A particle in a polyiamond of 32 triangles

·· ·· ·· ·· ▲A ·· ▲B ·· ··
·· ▲C ▼D ▲E ▼F ▲G ▼H ▲I ··
▲J ▼K ▲L ▼M ▲N ▼O ▲P ▼Q ··
▼R ▲S ▼T ▲U ▼V ▲W ▼X ▲Y ▼Z
▲a ▼b ▲c ▼d ▲e ▼f ·· ·· ··

These equilateral triangles of side 1 are joined along their common edges. Bound the lowest eigenvalue λ₁ of the continuum −∇² with hard walls. Then enclose the next levels.

Bounds are rounded outwards (lower ones down, upper ones up), and the tabulated levels μ are rounded down. Gaps and ratios come from the printed bounds.

The area is 8√3, so Faber–Krahn gives λ₁ ≥ 1.311. Along the three lattice directions, chord lengths ℓ are at most (5, 5, 4) in T, U and V; (5, 4, 4) in E, F, G, L, M, N, O, W and X; (4, 4, 4) in P. Each chord costs at least π²/ℓ², |∇ψ|² is 2/3 of the three squared derivatives' sum, and no triangle, listed or not, has a smaller Σ1/ℓ² than the first, so λ₁ ≥ (2π²/3)(1/25 + 1/25 + 1/16) ≥ 0.9376.

Crouzeix–Raviart functions are linear on each triangle and match only at edge midpoints. Their lowest level μ obeys μu = 16u − 4s, where s sums u over the other edges of an edge's two triangles. By Collatz–Wielandt, the largest s/u for any positive u on the 39 inner edges bounds μ from below:

edge | u | s | s/u ≤
AF | 29 | 53 + 53 = 106 | 3.656
BH | 18 | 44 + 22 = 66 | 3.667
CD | 19 | 29 + 39 = 68 | 3.579
CK | 29 | 19 + 28 + 57 = 104 | 3.587
DE | 39 | 19 + 53 + 71 = 143 | 3.667
EF | 53 | 29 + 39 + 71 + 53 = 192 | 3.623
EM | 71 | 39 + 53 + 79 + 89 = 260 | 3.662
FG | 53 | 29 + 53 + 44 + 68 = 194 | 3.661
GH | 44 | 18 + 53 + 68 + 22 = 161 | 3.660
GO | 68 | 53 + 44 + 86 + 66 = 249 | 3.662
HI | 22 | 18 + 44 + 17 = 79 | 3.591
IQ | 17 | 22 + 37 = 59 | 3.471
JK | 28 | 29 + 16 + 57 = 102 | 3.643
JR | 16 | 28 + 30 = 58 | 3.625
KL | 57 | 29 + 28 + 79 + 73 = 209 | 3.667
LM | 79 | 71 + 57 + 73 + 89 = 290 | 3.671
LT | 73 | 57 + 79 + 58 + 74 = 268 | 3.672
MN | 89 | 71 + 79 + 86 + 90 = 326 | 3.663
NO | 86 | 68 + 89 + 90 + 66 = 313 | 3.640
NV | 90 | 89 + 86 + 81 + 72 = 328 | 3.645
OP | 66 | 68 + 86 + 37 + 51 = 242 | 3.667
PQ | 37 | 17 + 66 + 51 = 134 | 3.622
PX | 51 | 66 + 37 + 53 + 31 = 187 | 3.667
RS | 30 | 16 + 58 + 35 = 109 | 3.634
ST | 58 | 73 + 30 + 35 + 74 = 212 | 3.656
Sb | 35 | 30 + 58 + 16 + 23 = 127 | 3.629
TU | 74 | 73 + 58 + 81 + 59 = 271 | 3.663
UV | 81 | 90 + 74 + 59 + 72 = 295 | 3.642
Ud | 59 | 74 + 81 + 31 + 30 = 216 | 3.662
VW | 72 | 90 + 81 + 53 + 40 = 264 | 3.667
WX | 53 | 51 + 72 + 40 + 31 = 194 | 3.661
Wf | 40 | 72 + 53 + 20 = 145 | 3.625
XY | 31 | 51 + 53 + 9 = 113 | 3.646
YZ | 9 | 31 | 3.445
ab | 16 | 35 + 23 = 58 | 3.625
bc | 23 | 35 + 16 + 31 = 82 | 3.566
cd | 31 | 59 + 23 + 30 = 112 | 3.613
de | 30 | 59 + 31 + 20 = 110 | 3.667
ef | 20 | 40 + 30 = 70 | 3.500

So μ ≥ 16 − 4×268/73 = 96/73, from LT. Liu's bound 1/λ₁ ≤ 1/μ + (0.1893h)² allows for what such functions miss on triangles of side h. With h = 1 it gives λ₁ ≥ 1.255. From above, take a continuous piecewise linear ψ with these values on the lattice with h = 1/2, where dots lie on the wall:

                     ·       ·
                   ·   ·   ·   ·
         ·   ·   ·   3   ·   2   ·
       ·   5   8   9   9   6   4   ·
     ·   7  12  15  15  13   8   3   ·
   ·   7  13  18  19  17  12   6   ·
 ·   5  11  17  20  19  15   8   ·   ·   ·
   ·   7  13  17  18  15   9   3   1   ·
     ·   7  12  13  12   8   ·   ·   ·
   ·   2   5   7   7   5   ·
 ·   ·   ·   ·   ·   ·   ·

With Σψ² = 5927 and Σψψ′ = 16048 over neighbouring pairs, λ₁ ≤ 32(17781 − 16048)/(17781 + 16048) ≤ 1.640. On finer meshes, the same two methods give:

h | edges | μ | lower | upper | gap/upper | time
1/2 | 174 | 1.486 | 1.466 | 1.630 | 10% | 10 ms
1/4 | 732 | 1.5229 | 1.517 | 1.574 | 3.6% | 20 ms
1/8 | 3000 | 1.5365 | 1.535 | 1.555 | 1.3% | 60 ms
1/16 | 12144 | 1.54165 | 1.5413 | 1.5487 | 0.48% | 1.1 s (also bounding λ₂ to λ₉)

The finest mesh also proves λ₂ ≥ ρ = 3.45. For a normalized trial state u of energy Λ < ρ and a field σ with div σ = −Λu, let η² = ∫|σ − ∇u|². Lehmann–Goerisch gives 1/λ₁ ≤ 1/Λ + ρη²/(Λ²(ρ − Λ)).

degree | triangles | η² | lower | upper Λ | gap/upper | time
2 | 128 | 0.013 | 1.531 | 1.555 | 1.5% | 20 ms
4 | 128 | 0.0031 | 1.5413 | 1.54691 | 0.36% | 20 ms
2 | 236, graded | 0.0019 | 1.5432 | 1.54671 | 0.23% | 20 ms
4 | 344, graded | 1.5×10⁻⁵ | 1.544965 | 1.544993 | 0.0018% | 70 ms

With λ₆ ≥ 8.56 and five trial states of degree 4, the matrix form of the same bound gives:

level | Liu, h = 1/16 | lower | upper | upper over λ₁'s
2 | 3.451 | 3.46273 | 3.46289 | 2.24
3 | 4.296 | 4.30665 | 4.30676 | 2.79
4 | 6.067 | 6.08536 | 6.08569 | 3.94
5 | 7.028 | 7.0584 | 7.0596 | 4.57